Glauber dynamics of the three-state Potts model on the diamond lattice

Every site of the diamond lattice (each site has 4 neighbours) has a colour a, b or c. A configuration's weight has a factor 3/5 per bond with equal colours. At rate 1 each site is redrawn given the rest. Bound the generator's least nonzero decay rate Δ, for all large periodic systems whose sides are multiples of 6 cells.

All bounds and ranges are rounded outwards (lower limits down, upper ones up). The percentage width comes from the printed bounds.

Dobrushin's bound. A one-site difference between two coupled copies heals at rate 1. It spreads to a neighbour no faster than its influence, the total variation by which it changes that neighbour's law. So Δ ≥ 1 − Σ influence. Throughout, outside neighbours are treated as independent, even if shared or adjacent, which only adds cases. A site's law, as one neighbour (the partner) changes, with one row for each value of its odds, up to symmetry:
other neighbours | odds a:b:c without the partner | odds if the partner is a, b, c | influence
abc | 1:1:1 | 3:5:5, 5:3:5, 5:5:3 | 2/13
aab | 9:15:25 | 27:75:125, 9:9:25, 3:5:5 | 110/559
aaa | 27:125:125 | 81:625:625, 27:75:125, 27:125:75 | 50/227
Here 1 − (4·50/227) gives Δ ≥ 27/227.

Pairs. Minus the generator is a sum H of projectors hₓ = 1 − (conditional average over site x), which commute unless adjacent, so H² ≥ H + Σ{h,h′} over bonds. Also {h,h′} ≥ −c(h + h′), with c the two sites' maximal correlation given the rest. The largest distinct values:
their odds without each other | joint weights | c²
27:125:125, 27:125:125 | [[2187,16875,16875], [16875,46875,78125], [16875,78125,46875]] | 2500/51529
So the largest c equals the largest influence, and this gains nothing on Dobrushin.

The coefficient of h may depend on the other sites, which h leaves alone. An exact check shows {h,h′} + ah + a′h′ ≥ 0 with these a, listed by the site's odds without its partner, for partner a, b, c:
27:125:125 → 0.19, 0.24, 0.24; 125:27:125 → 0.24, 0.19, 0.24; 125:125:27 → 0.24, 0.24, 0.19; 9:15:25 → 0.17, 0.19, 0.21; 9:25:15 → 0.17, 0.21, 0.19; 15:9:25 → 0.19, 0.17, 0.21; 15:25:9 → 0.19, 0.21, 0.17; 25:9:15 → 0.21, 0.17, 0.19; 25:15:9 → 0.21, 0.19, 0.17; 1:1:1 → 0.16, 0.16, 0.16
Over its bonds, a site's a add up, for example, to 0.24 + 3·0.17 = 0.75 amid aaab; 2·0.19 + 2·0.19 = 0.76 amid aabb; 0.21 + 0.21 + 2·0.16 = 0.74 amid aabc; 2·0.19 + 2·0.19 = 0.76 amid aacc; 0.21 + 0.21 + 2·0.16 = 0.74 amid abbc; 0.21 + 0.21 + 2·0.16 = 0.74 amid abcc; 2·0.19 + 2·0.19 = 0.76 amid bbcc. The largest possible sum is 0.76, so Δ ≥ 0.24.

Clusters. A semidefinite program shares the products in H² among the bonds and the connected sets of k sites, so that each set's Σb{h,h′} + Σah is ≥ 0 for every boundary. Then Δ ≥ 1 − Σa, summed over the sets that contain a site.
k | shapes | boundary cases | Δ ≥ (each a constant) | Δ ≥ (each a depends on the neighbours) | unknowns in the latter | seconds
2 | 1 | 55 | 0.118 | 0.269 | 30 | 0.06
3 | 1 | 385 | 0.182 | 0.299 | 98 | 4
Without the positive products of non-neighbours, k = 3 gives 0.292.

Upper bound. Δ ≤ ⟨H²⟩/⟨H⟩ for any test function. Take Σεₓuₓ, with u = 1, 0, 0 on a, b, c and ε alternating in sign. With dₓ = hₓuₓ, the ratio is 1 + 2Σ_bonds Re(ε*ε′)⟨dd′⟩/Σ_sites |ε|²⟨d²⟩. Each average lies between its extremes over all boundary conditions of a surrounding patch:
patch | ⟨d²⟩ | ⟨dd′⟩ | Δ ≤
8 sites (0.1 s) | 0.165 to 0.235 | 0.0211 to 0.0392 | 0.641
Per cell, the last is 1 + (−8·0.0211)/(2·0.235). So 0.299 ≤ Δ ≤ 0.641, a width of 53% of the upper bound.